Lower bounds from smaller clusters, for charges (+4, −1, −1, −2) of masses (2, 1, 1, 1) in a plane

Four point charges move in a continuous plane, with H = Σ pᵢ²/2mᵢ + Σᵢ<ⱼ qᵢqⱼ/rᵢⱼ and ħ = 1. Particles 1 to 4 have charges +4, −1, −1, −2 and masses 2, 1, 1, 1. E is the bottom of the spectrum, at zero total momentum, with identical particles symmetric in space. Labels such as 12 name groups of particles. Bound E by splitting H.

Bounds are rounded outwards (lower ones down, upper ones up). Gaps, and percentages of them, come from the printed numbers.

If H is split into pieces, E is at least the sum of their ground energies. An attraction −g/r with kinetic energy νk²/2, where the momentum k is conjugate to the separation, has the ground energy −2g²/ν. An isolated pair has ν = 1/mᵢ + 1/mⱼ:
attracting pairs | g | ν | energy alone
12, 13 | 4 | 1.5 | −64/3
14 | 8 | 1.5 | −256/3

Drop the repulsions (23, 24, 34) and divide each particle's kinetic energy equally among its attractions. Rounded down, the pairs get ν₁₂ = ν₁₃ = ν₁₄ = 7/6, so E ≥ −2[2 × 16/(7/6) + 64/(7/6)] ≥ −164.58. Better, particle 1 gives all to 14. Then ν₁₂ = ν₁₃ = 1; ν₁₄ = 1.5, and E ≥ −2[2 × 16/1 + 64/1.5] ≥ −149.34.

At zero total momentum p₁ can be eliminated, and any combination Σcₙpₙ with cⱼ − cᵢ = 1 (and c₁ = 0) is conjugate to the separation of i and j. A semidefinite program picks
k₁₂ = p₂ + 0.146p₃ + 0.075p₄, ν₁₂ = 1.371
k₁₃ = 0.146p₂ + p₃ + 0.075p₄, ν₁₃ = 1.371
k₁₄ = 0.257p₂ + 0.257p₃ + p₄, ν₁₄ = 1.483
To three decimals, Σνk² is 1.498p₂² + 1.498p₃² + 1.498p₄² + 0.997p₂·p₃ + 0.998p₂·p₄ + 0.998p₃·p₄, and twice the kinetic energy is 1.5p₂² + 1.5p₃² + 1.5p₄² + p₂·p₃ + p₂·p₄ + p₃·p₄. Unrounded, the latter minus the former is positive semidefinite. So E ≥ −2[2 × 16/1.371 + 64/1.483] ≥ −133.00.

A triple can also keep part of a repulsion. Each takes a positive part of the kinetic form, which fixes its three ν (rounded here, with their shares of the isolated values; the rest of each is spent in triples that lack that pair). Its energy is at least inf (hφ)/φ for its Hamiltonian h and any φ > 0 (Barta). Here log φ is a polynomial of 255 terms in compactified distances, and Bernstein expansions verify the infimum. With optimized shares:
123: potential −1.2/r₁₂ − 1.2/r₁₃ + 1/r₂₃, with ν₁₂ = 0.5510 (37%), ν₁₃ = 0.5510 (37%), ν₂₃ = 0.5468 (27%). Its pair 12 alone would have −5.227, and the triple is above −6.474.
124 (and likewise 134): potential −2.8/r₁₂ − 4/r₁₄ + 2/r₂₄, with ν₁₂ = 0.9205 (61%), ν₁₄ = 0.7498 (50%), ν₂₄ = 0.9761 (49%). Its pair 14 alone would have −42.68, and the triple is above −45.809.
So E ≥ −6.474 − 2 × 45.809 ≥ −98.10.

From above, 200 correlated Gaussians give E ≤ −96.72, in ball arithmetic. Relative to that energy:
pieces | E ≥ | gap | seconds
pairs, equal shares | −164.58 | 70% | –
pairs, tuned shares | −149.34 | 54% | –
pairs, mixed momenta | −133.00 | 38% | 0.03
triples | −98.10 | 1.4% | 81
Thus −98.10 ≤ E ≤ −96.72, from the row for triples. Triples close 96% of the gap that pairs leave.

The rest is uncertified. The triples' own trial energies add up to −97.41, so up to about 50% of their gap comes from bounding them, and the rest from the splitting. With the repulsions dropped, the best triples would give about −132. In the Gaussian state the repulsion is 3.39 (23) and 21.3 (24, 34), or 68% of the pairs' gap of 36.28. Each triple's mean in that state exceeds its bound. The last column is the loss, relative to |E|, of the best splitting without that triple and its copies.
triple | mean | excess, over all copies | loss without it
123 | −6.176 | 0.298 | 3.8%
124 (×2) | −45.275 | 1.068 | 29%

The relaxations' optimal ⟨1/r⟩, beside the Gaussian state's:
pairs | coupling | pairs' optimum | triples' optimum | Gaussians
12, 13 | −4 | 11.7 | 6.6 | 6.47
14 | −8 | 21.6 | 21 | 20.8
23 | +1 | dropped | 3.1 | 3.39
24, 34 | +2 | dropped | 5.2 | 5.33